Model of an ion on its second red and first blue sidebands with a Stark term: bounds on ⟨σz⟩

A doublet (σz = ±1, σ₊ = σ₋† = |↑⟩⟨↓|) couples to an untruncated oscillator a. In units of a's quantum,
H = a†a + 1.5σz + 0.25σz a†a + 0.4(a²σ₊ + a†²σ₋) + 0.6(a†σ₊ + aσ₋).
Enclose ⟨σz⟩ in the lowest of the states that H connects to |0,↑⟩ (no quanta).

Bounds are rounded outwards (lower ones down, upper ones up), and pivots are rounded down. Widths come from the printed numbers.

aσ₋ annihilates |0,↑⟩, and a†²σ₋ and a†σ₊ alternately generate |0,↑⟩, |2,↓⟩, |3,↑⟩, |5,↓⟩, |6,↑⟩, …. In this chain d(n) = ⟨n|H|n⟩ and β(n) = ⟨n−1|H|n⟩², counting sites from 0.
|3j,↑⟩: d(2j) = 3j + 1.5 + 0.25(3j) = 3.75j + 1.5, β(2j) = 0.36(3j).
|3j+2,↓⟩: d(2j+1) = (3j+2) − 1.5 − 0.25(3j+2) = 2.25j, β(2j+1) = 0.16(3j+2)(3j+1).
Thus d = 1.5, 0, 5.25, 2.25, 9, 4.5, 12.75, 6.75, … and β = 0, 0.32, 1.08, 3.2, 2.16, 8.96, 3.24, 17.6, ….

The lowest state is a trial state for H + εσz, whose lowest level therefore obeys E(ε) ≤ E(0) + ε⟨σz⟩. So E(0) is needed from above, and E(±ε) from below. The state ψ = (59, −200, 48, −36, 7, −4) has Σψ² = 47146 and Σdψ² = 5221.5 + 12096 + 2916 + 441 + 72 = 20746.5, and the links subtract 2(11800√0.32 + 9600√1.08 + 1728√3.2 + 252√2.16 + 28√8.96) ≥ 40394, so ⟨H⟩ ≤ (20746.5 − 40394)/47146 ≤ −0.4167. Its own value of σz, (3481 − 40000 + 2304 − 1296 + 49 − 16)/47146 ≈ −0.753, is no bound.

For ε = 0.05, d(2j) = 3.75j + 1.55 and d(2j+1) = 2.25j − 0.05. For any weight q > 0, a link can lower the energy by at most qψ(n)² + (β/q)ψ(n−1)², by a completed square. So H ≥ diag R, with R(n) = d(n) − q(n) − β(n+1)/q(n+1) and q(0) = 0. The weights q(2j) = 0.8(3j) and q(2j+1) = 0.4(3j+2) give
R(2j) = 3.75j + 1.55 − 0.8(3j) − 0.4(3j+1) = 0.15j + 1.15,
R(2j+1) = 2.25j − 0.05 − 0.4(3j+2) − 0.45 = 1.05j − 1.3.
Beyond site 5, R(n) ≥ R(6) = 1.6 ≥ x = −0.455, so there the pivots of H − x, eliminated inwards by p(n) = d(n) − x − β(n+1)/p(n+1), are at least q(n). From q(6) = 7.2, rounding down:
p(5): 4.905 − 3.24/7.2 → 4.455
p(4): 9.505 − 8.96/4.455 → 7.4937
p(3): 2.655 − 2.16/7.4937 → 2.3667
p(2): 5.755 − 3.2/2.3667 → 4.4029
p(1): 0.405 − 1.08/4.4029 → 0.1597
p(0): 2.005 − 0.32/0.1597 → 0.0012
All are positive, so E(0.05) ≥ −0.455.

For ε = −0.05, d(2j) = 3.75j + 1.45 and d(2j+1) = 2.25j + 0.05. The same q gives R(2j) = 0.15j + 1.05 and R(2j+1) = 1.05j − 1.2. Beyond site 5, R(n) ≥ R(6) = 1.5 ≥ x = −0.3798, and from q(6) = 7.2:
p(5): 4.9298 − 3.24/7.2 → 4.4798
p(4): 9.3298 − 8.96/4.4798 → 7.3297
p(3): 2.6798 − 2.16/7.3297 → 2.3851
p(2): 5.5798 − 3.2/2.3851 → 4.2381
p(1): 0.4298 − 1.08/4.2381 → 0.1749
p(0): 1.8298 − 0.32/0.1749 → 0.0001
So E(−0.05) ≥ −0.3798.

Hence ⟨σz⟩ ≥ (−0.455 + 0.4167)/0.05 = −0.766 and ⟨σz⟩ ≤ (−0.4167 + 0.3798)/0.05 = −0.738. With more digits in the energies:
last site kept | ε | lower | upper | width/range of σz
2 | ±0.1 | −1.42 | −0.05 | 0.69
2 | ±0.01 | −7.4 | 6.0 | 6.7
2 | ±0.001 | −68 | 66 | 67
5 | ±0.1 | −0.769 | −0.734 | 0.018
5 | ±0.01 | −0.774 | −0.731 | 0.022
5 | ±0.001 | −0.95 | −0.55 | 0.20
11 | ±0.1 | −0.767 | −0.736 | 0.016
11 | ±0.01 | −0.7536 | −0.7505 | 0.0016
11 | ±0.001 | −0.75223 | −0.75192 | 1.6e-4

The curvature −E″(0) ≈ 0.30 adds about 0.30|ε| to the width at small ε, while errors in the energies are divided by |ε|. From the row with last site 11 and ε = ±0.001, −0.75223 ≤ ⟨σz⟩ ≤ −0.75192.